The magnetization curve of the spin-1 XXZ trimerized chain

Each cell n ∈ ℤ has spins aₙ, bₙ and cₙ of length 1 (ħ = 1), and

H = H₀ − h Sᶻ_total, with H₀ = Σₙ [aˣₙbˣₙ + aʸₙbʸₙ + bˣₙcˣₙ + bʸₙcʸₙ + 1.5 (aᶻₙbᶻₙ + bᶻₙcᶻₙ + cˣₙaˣₙ₊₁ + cʸₙaʸₙ₊₁) + 2.25 cᶻₙaᶻₙ₊₁].

Bound M, the ground state's Sᶻ per cell, for h ≥ 0.

Bounds on energies, M and h are rounded outwards (lower ones down, upper ones up). Widths come from the printed bounds.

Let e(h) be the ground-state energy per cell. At h = 1.5, the translates of

K = 0.25 (aˣ₁bˣ₁ + aʸ₁bʸ₁) + 0.75 (aˣ₂bˣ₂ + aʸ₂bʸ₂) + bˣ₁cˣ₁ + bʸ₁cʸ₁ + 0.5 aᶻ₁bᶻ₁ + aᶻ₂bᶻ₂ + 1.5 bᶻ₁cᶻ₁ + 1.5 (cˣ₁aˣ₂ + cʸ₁aʸ₂) + 2.25 cᶻ₁aᶻ₂ − 0.25 aᶻ₁ − 1.25 aᶻ₂ − bᶻ₁ − 0.5 bᶻ₂ − 1.5 cᶻ₁

add up to H. The lowest sectors of K begin at −6.243 for total Sᶻ = −1 (45 states), −6.153 for 0 (51), −6.3291 for 1 (45) and −5.988 for 2 (30). So e(1.5) ≥ −6.330.

Below, L ≤ e comes in the same way from clusters of up to six spins, with the best added operator that cancels between translates. These are separate certificates, which are not printed, and L(1.5) = −6.17 improves on the bound from K. A matrix-product state with ⟨H₀⟩ ≤ ε and magnetization m (both rounded safely) gives e ≤ U = ε − hm, rounded up. Reversing all spins shows that M ≥ 0 for h > 0. A ground state at h is a trial state at h′, so (h′ − h)M ≤ U(h) − L(h′), and the best h′ on each side gives the last column. A cluster certificate proves M = 3 for h > 5.933.

h | ε | m | U | L | proved M
0 | −6.1071 | 0 | −6.1071 | −6.164 | within ±0.042
0.5 | −6.1071 | 0 | −6.1071 | −6.164 | 0 to 0.063
1 | −6.1071 | 0 | −6.1071 | −6.165 | 0 to 0.13
1.5 | −6.1071 | 0 | −6.1071 | −6.17 | 0 to 0.40
2 | −4.976 | 0.6236 | −6.2232 | −6.306 | 0.10 to 0.94
2.5 | −4.3695 | 0.8953 | −6.6077 | −6.693 | 0.60 to 1.14
3 | −4.1007 | 1 | −7.1007 | −7.184 | 0.81 to 1.29
3.5 | −3.0706 | 1.3158 | −7.6759 | −7.744 | 0.98 to 1.62
4 | −1.78 | 1.6593 | −8.4172 | −8.481 | 1.34 to 1.96
4.5 | −0.3543 | 2 | −9.3543 | −9.397 | 1.74 to 2.09
5 | −0.3543 | 2 | −10.3543 | −10.397 | 1.91 to 2.23
5.5 | 1.6155 | 2.3715 | −11.4277 | −11.467 | 2.06 to 2.65
6 | 5.25 | 3 | −12.75 | −12.75 | 3

The trial energy −6.1071 exceeds L(1.5) by at most 0.0629, so M ≤ 0.0629/(1.5 − h) below 1.5. For 0 < h ≤ 1.125, this keeps M within 0 to 0.17. The trial state at h = 0 has, averaged over n, ⟨aˣₙbˣₙ + aʸₙbʸₙ⟩ = −0.451, ⟨bˣₙcˣₙ + bʸₙcʸₙ⟩ = −0.451, ⟨aᶻₙbᶻₙ⟩ = −0.812, ⟨bᶻₙcᶻₙ⟩ = −0.812, ⟨cˣₙaˣₙ₊₁ + cʸₙaʸₙ₊₁⟩ = −0.613 and ⟨cᶻₙaᶻₙ₊₁⟩ = −0.822.

The trial states stay at m ≈ 2 (2/3 of saturation) from h = 4.5 to 5, but with U − L up to 0.0427 there, M is held only loosely. The trial state at h = 4.5 has, averaged over n, ⟨aᶻₙ⟩ = 0.558, ⟨bᶻₙ⟩ = 0.884, ⟨cᶻₙ⟩ = 0.558, ⟨aˣₙbˣₙ + aʸₙbʸₙ⟩ = −0.356, ⟨bˣₙcˣₙ + bʸₙcʸₙ⟩ = −0.356, ⟨aᶻₙbᶻₙ⟩ = 0.461, ⟨bᶻₙcᶻₙ⟩ = 0.461, ⟨cˣₙaˣₙ₊₁ + cʸₙaʸₙ₊₁⟩ = −0.869 and ⟨cᶻₙaᶻₙ₊₁⟩ = 0.123.

At h = 1, the rows 0 and 1.5 give (−6.164 + 6.1071)/1 ≤ M ≤ (−6.1071 + 6.17)/0.5. That interval depends on the cluster (a run of sites in the order a₁, b₁, c₁, a₂, …) as follows. The row a₁…b₂ beats the −6.330 of K on the same cluster, because K has only simple weights and no other added operator.

best of up to three clusters of each length, by the sum of both L | L(0) | L(1.5) | M(1) | width, as a part of saturation | time
b₁…b₂ | −6.377 | −6.418 | 0 to 0.63 | 21% | 0.1 s
a₁…b₂ | −6.178 | −6.213 | 0 to 0.22 | 7.3% | 0.4 s
first table (up to 6 spins) | −6.164 | −6.17 | 0 to 0.13 | 4.3% | 2 s

The rounded table can't prove an exactly flat plateau, but it limits how wide one can be. A state of magnetization M has ⟨H₀⟩ ≥ L + hM for every row of the first table. To be a ground state it must lie at or below every trial energy, which is possible only between the fields listed here for chosen values of M.

M | ⟨H₀⟩ ≥ | lowest h | highest h
0 | −6.164 | 0 | (−4.976 + 6.164)/0.6236 ≤ 1.91
1 | −4.184 | (−4.184 + 4.976)/(1 − 0.6236) ≥ 2.10 | (−3.0706 + 4.184)/(1.3158 − 1) ≤ 3.53
2 | −0.397 | (−0.397 + 1.78)/(2 − 1.6593) ≥ 4.05 | (1.6155 + 0.397)/(2.3715 − 2) ≤ 5.42